Sums of squares for the gap of a 6-state chain with a matrix-product ground state

On an infinite chain with the states |0⟩, |1⟩, |2⟩, |3⟩, |4⟩, |5⟩, Ω has amplitudes ⋯A(s₁)A(s₂)⋯, where
A(0) = [[0,0,2], [0,0,0], [0,0,0]]
A(1) = [[0,0,0], [1,0,0], [0,1,0]]
A(2) = [[0,0,0], [0,0,0], [1,0,0]]
A(3) = [[0,0,0], [0,0,0], [0,1,0]]
A(4) = [[2,0,0], [0,2,0], [0,0,−1]]
A(5) = [[0,2,0], [0,0,1], [0,0,0]]
In H = Σhᵢ, each h projects 2 adjacent sites on the kernel of their density matrix in Ω. Bound the bulk gap Δ.

All bounds are rounded outwards (lower ones down, upper ones up). The percentage width comes from the printed bounds, as does the factor after “at least”, which is rounded down.

The entries of A(s₁)A(s₂) give the 2-site states that occur in Ω:
(1,1): 2|02⟩ + 4|44⟩ + 2|51⟩
(1,2): 2|01⟩ + 2|03⟩ + 4|45⟩ + 4|54⟩
(1,3): −2|04⟩ + 4|40⟩ + 2|55⟩
(2,1): 2|14⟩ + 2|41⟩ + |52⟩
(2,2): 2|15⟩ + 4|44⟩ + |51⟩ + |53⟩
(2,3): 2|10⟩ + 2|45⟩ − |54⟩
(3,1): |11⟩ + 2|24⟩ + |31⟩ − |42⟩
(3,2): 2|14⟩ + 2|25⟩ + 2|34⟩ − |41⟩ − |43⟩
(3,3): |15⟩ + 2|20⟩ + |35⟩ + |44⟩
They span 9 of 36 dimensions. Products of length 2 span all 3×3 matrices and 3 sites have exactly 9 zero-energy states. So on any longer stretch those differ only by their end indices, and Ω is the infinite chain's only one. The range of h, split into the parts P that it does not mix, is the orthogonal complement, spanned by these orthogonal vectors (squared norms in brackets):
P₁: φ₁ = |00⟩ (1); φ₂ = |05⟩ (1); φ₃ = |12⟩ (1); φ₄ = |13⟩ (1); φ₅ = |21⟩ (1); φ₆ = |22⟩ (1); φ₇ = |23⟩ (1); φ₈ = |30⟩ (1); φ₉ = |32⟩ (1); φ₁₀ = |33⟩ (1); φ₁₁ = |50⟩ (1)
P₂: φ₁₂ = |01⟩ − |03⟩ (2); φ₁₃ = |01⟩ + |03⟩ + |10⟩ − |45⟩ (4); φ₁₄ = 5|01⟩ + 5|03⟩ − 7|10⟩ + 3|45⟩ − 8|54⟩ (172)
P₃: φ₁₅ = |02⟩ − |51⟩ + |53⟩ (3); φ₁₆ = |20⟩ − 2|35⟩ (5); φ₁₇ = 2|02⟩ + 3|15⟩ − 3|44⟩ + 4|51⟩ + 2|53⟩ (42); φ₁₈ = 50|02⟩ + 75|15⟩ − 28|20⟩ − 14|35⟩ − 5|44⟩ − 40|51⟩ − 90|53⟩ (18830)
P₄: φ₁₉ = |04⟩ + |55⟩ (2); φ₂₀ = |04⟩ + |40⟩ − |55⟩ (3)
P₅: φ₂₁ = |11⟩ − |31⟩ (2); φ₂₂ = |11⟩ − |24⟩ + |31⟩ (3); φ₂₃ = |11⟩ + 2|24⟩ + |31⟩ + 6|42⟩ (42)
P₆: φ₂₄ = |25⟩ − |34⟩ (2); φ₂₅ = |14⟩ − |25⟩ − |34⟩ − |41⟩ − |43⟩ (5); φ₂₆ = |41⟩ − |43⟩ − 2|52⟩ (6); φ₂₇ = 18|14⟩ − 3|25⟩ − 3|34⟩ − 8|41⟩ + 32|43⟩ − 20|52⟩ (1830)

The transfer map E(X) = ΣA(s)XA(s)ᵀ is [[4,4,4], [1,4,1], [1,2,1]] on X₁₁,X₂₂,X₃₃, [[4,2], [1,−2]] on X₁₂,X₂₃ (likewise transposed) and −2 on X₁₃ (likewise transposed). From (x + 2)²x(x − 2)(x − 7)(x² − 2x − 10)² = 0 its top eigenvalue is λ = 7, with left eigenvector L = diag(1, 2, 1) and right R = diag(16, 7, 5). The next in modulus is 4.32, so the correlation length is 2.07.

Upper bound. Superpose, with phases zˣ = e^(ikx), the states in which site x has B in place of A, where B(0) = 2e₁₂ + 3e₂₃, B(1) = 0, B(2) = 0, B(3) = 0, B(4) = 3e₂₁ − 2e₃₂, B(5) = 4e₂₂ in matrix units eᵢⱼ. A term of H feels only the copies with B under it, and each φ with N ≠ 0 contributes:
φ | N = ⟨φ|BA + zAB⟩ | tr(N†LNR)/‖φ‖²
φ₂ | 2e₁₃ | 20
φ₈ | 3ze₃₃ | 45
φ₁₁ | 6ze₁₃ | 180
φ₁₂ | 2e₁₁ | 32
φ₁₃ | 2e₁₁ − 6ze₂₂ + (2+3z)e₃₃ | 633/4 + 15 cos k
φ₁₄ | (10−48z)e₁₁ + (−16+26z)e₂₂ + (−6−21z)e₃₃ | 53897/172 − (6437/43) cos k
φ₁₅ | −e₂₁ | 32/3
φ₁₆ | −6ze₃₂ | 252/5
φ₁₇ | (4−18z)e₂₁ + (12+6z)e₃₂ | 6070/21 − (600/7) cos k
φ₁₈ | (−40−30z)e₂₁ + (20+178z)e₃₂ | 16.18 + 6.725 cos k
φ₁₉ | (4+4z)e₁₂ + e₂₃ | 117 + 112 cos k
φ₂₀ | (4−8z)e₁₂ + (−1+6z)e₂₃ | 310 − (568/3) cos k
φ₂₄ | −3ze₃₁ | 72
φ₂₅ | 2e₃₁ | 64/5
φ₂₆ | −2e₃₁ | 32/3
φ₂₇ | (16+45z)e₃₁ | 18248/915 + (768/61) cos k
The sum 1657.3 − 278.43 cos k, over λ²tr(LR) = 1715, is the energy per site: 0.8040 at k = 0. Copies 0,1,2,3 sites apart overlap by 94/35, 256/245, 0.949, 0.484, and the Fourier sum of all overlaps is the squared norm per site, 8166/875. So Δ ≤ 0.0862. The single mode Σₓe^(ikx)(Oₓ − ⟨O⟩)Ω with O = |4⟩⟨1| and k = 0 gives 0.216. Optimizing B on 1, 2 sites (45, 270 parameters, 0.1 s) gives Δ ≤ 0.0848, 0.0750 at k = 0.

Lower bounds. Let εₘ be the least nonzero level of m consecutive terms with open ends. Terms more than 1 apart commute, so their products are ≥ 0, and ‖h‖ ≤ 1. Squaring the block and adding its translates, as Knabe did, then gives Δ ≥ (mεₘ − 1)/(m − 1), which no length below makes positive. More flexibly, a semidefinite program makes Σᵢⱼhᵢhⱼ/(m − |i − j|) − γΣhᵢ/m + Y⊗1 − 1⊗Y ≥ 0 on the block, where Y acts on the excited states of m − 1 terms, within each class of strings that they connect. Over all translates Y cancels and only distant products are missing, so H² ≥ γH and Δ ≥ γ.
m | largest matrix | εₘ ≥ | unknowns in Y | γ | seconds
2 | 35 | 0.2273 | 46 | fails (≈ −0.35) | 0.08
3 | 182 | 0.1738 | 2325 | 0.0343 | 7

What mattered at m = 3. Each version of that inequality is limited by a worst block state (uncertified), whose products at distance 0, 1, … add up to about the best γ, in units of its energy. With Y = 0 it has 27, 53, 20% of its energy on successive terms, whereas Y forces equal shares.
version | % of its energy in the leading parts of h | products by distance | γ
Y = 0 | P₁: 29, P₃: 19, P₂: 19, P₆: 15, the rest: 18 | 1.000, −1.254, 0.063 | none
no products beyond distance 1 | P₁: 29, P₂: 24, P₄: 19, P₃: 11, the rest: 17 | 1.000, −1.184 | none
full | P₄: 21, P₂: 20, P₁: 19, P₃: 18, the rest: 22 | 1.0000, −1.0191, 0.0534 | 0.0343
The best trial state puts 20, 23, 20, 26, 1, 10% of its energy in P₁, P₂, P₃, P₄, P₅, P₆.

So 0.0343 ≤ Δ ≤ 0.0750, a width of 54% of the upper bound. The level ε₃ exceeds Δ by a factor of at least 2.3. A ring of 5 sites has gap 0.0733 (uncertified).